Bound states of a waveguide junction with three leads

· · · · · A · ·
· · ↑ · B C D E
· F G H I J · ↓
← K · L · · · ·

A to L are unit squares. Each arrow continues its row or column to infinity. With hard walls, bound the eigenvalues λₙ of −∇² below the continuum.

Bounds are rounded outwards (lower ones down, upper ones up). Gaps and binding energies come from the printed numbers.

The leads are 1 wide, so the continuum's edge is π² = 9.869604. Cutting off the leads and separating these pieces, with Neumann conditions on all sides that aren't entirely wall, can only lower any level that lies below the edge:

piece | size | hard on | levels/π²
A | 1×1 | left, right, top | too high: 1 + (1/2)² = 5/4
BI, FK, HL | 1×2 | bottom, top | 0 + (1/2)² = 1/4; too high: 0 + 1 = 1
CJ | 1×2 | bottom | 0 + (1/4)² = 1/16; 0 + (3/4)² = 9/16; too high: 1 + (1/4)² = 17/16
D | 1×1 | bottom, top | too high: 0 + 1 = 1
E | 1×1 | right, top | (1/2)² + (1/2)² = 1/2; too high: (1/2)² + (3/2)² = 5/2
G | 1×1 | bottom | 0 + (1/2)² = 1/4; too high: 1 + (1/2)² = 5/4

With seven values below 1, at most seven levels lie there. Hard walls around BCIJ (2×2, with 1/2) prove at least one.

Cut each lead off. A hard wall at the cut raises the levels. A Robin wall with the coefficient κ = √(t − ε), where t is that lead's threshold, can only lower any level that lies below the energy ε. With ε at the edge, finite elements (Lehmann–Goerisch from below, Ritz from above) bracket the count:

lead kept, in widths | Robin levels ≥ | hard levels ≤ | count | time
0 | 4.168, 6.007, 7.673, 8.110, 8.547, 9.684, 11.82 | 4.172, 7.581, 8.826, 9.697, 11.63 | 4 to 6 | 0.5 s
1/2 | 4.170, 6.882, 7.924, 8.676, 9.084, 9.776, 11.81 | 4.171, 7.182, 8.131, 9.058, 10.11 | 4 to 6 | 0.4 s
3/2 | 4.170, 7.025, 7.997, 8.829, 9.299, 9.801, 10.70 | 4.171, 7.037, 8.012, 8.880, 9.485, 10.07 | 5 to 6 | 0.5 s

Putting ε at each level gives the lower bounds below, and trial tails that decay at the rate κ give the upper ones. Binding is the edge minus the upper bound.

n | κ | lower | upper | binding/edge | gap/binding
1 | 2.386 | 4.17065 | 4.17069 | 57.7% | 0.00070%
2 | 1.684 | 7.03081 | 7.03124 | 28.8% | 0.015%
3 | 1.365 | 8.00423 | 8.00472 | 18.9% | 0.026%
4 | 1.007 | 8.85376 | 8.85392 | 10.3% | 0.016%
5 | 0.7036 | 9.37410 | 9.37428 | 5.02% | 0.036%
6 | 0.1704 | 9.84019 | 9.84052 | 0.29% | 1.1%

So exactly six levels lie below the edge, and the hard walls miss one. The maps give the trial probabilities in percent (uncertified), with the sign of ψ, or ± where both signs matter.

n = 1, with under 1% in the leads:
 ·  ·  ·  ·  1  ·  ·
 ·  ·  · 21 34  2 <1
<1 <1  1 22 19  ·  ·
<1  · <1  ·  ·  ·  ·

n = 2, with 7% in the leads:
  ·   ·   ·   ·  −1   ·   ·
  ·   ·   ·  <1  −4  −1  <1
 +9 +35 +30  +6  <1   ·   ·
 +2   ·  +5   ·   ·   ·   ·

n = 3, with 5% in the leads:
  ·   ·   ·   ·  +4   ·   ·
  ·   ·   ·  ±3 +22  +7  +1
+12 +11  −6 −19  ±2   ·   ·
 +7   ·  −1   ·   ·   ·   ·

n = 4, with 13% in the leads:
  ·   ·   ·   ·  −2   ·   ·
  ·   ·   ·  +2  −7  −8  −7
+13  ±3 −14  +4  +2   ·   ·
+21   ·  −4   ·   ·   ·   ·

n = 5, with 36% in the leads:
  ·   ·   ·   ·  −1   ·   ·
  ·   ·   ·  <1  −3 +10 +36
 +1  −3  ±1  +3  <1   ·   ·
 +6   ·  <1   ·   ·   ·   ·

n = 6, with 61% in the leads:
  ·   ·   ·   ·  +1   ·   ·
  ·   ·   ·  <1  +4  ±1  −2
 ±1  −6 +11  ±2  −2   ·   ·
 +5   ·  +4   ·   ·   ·   ·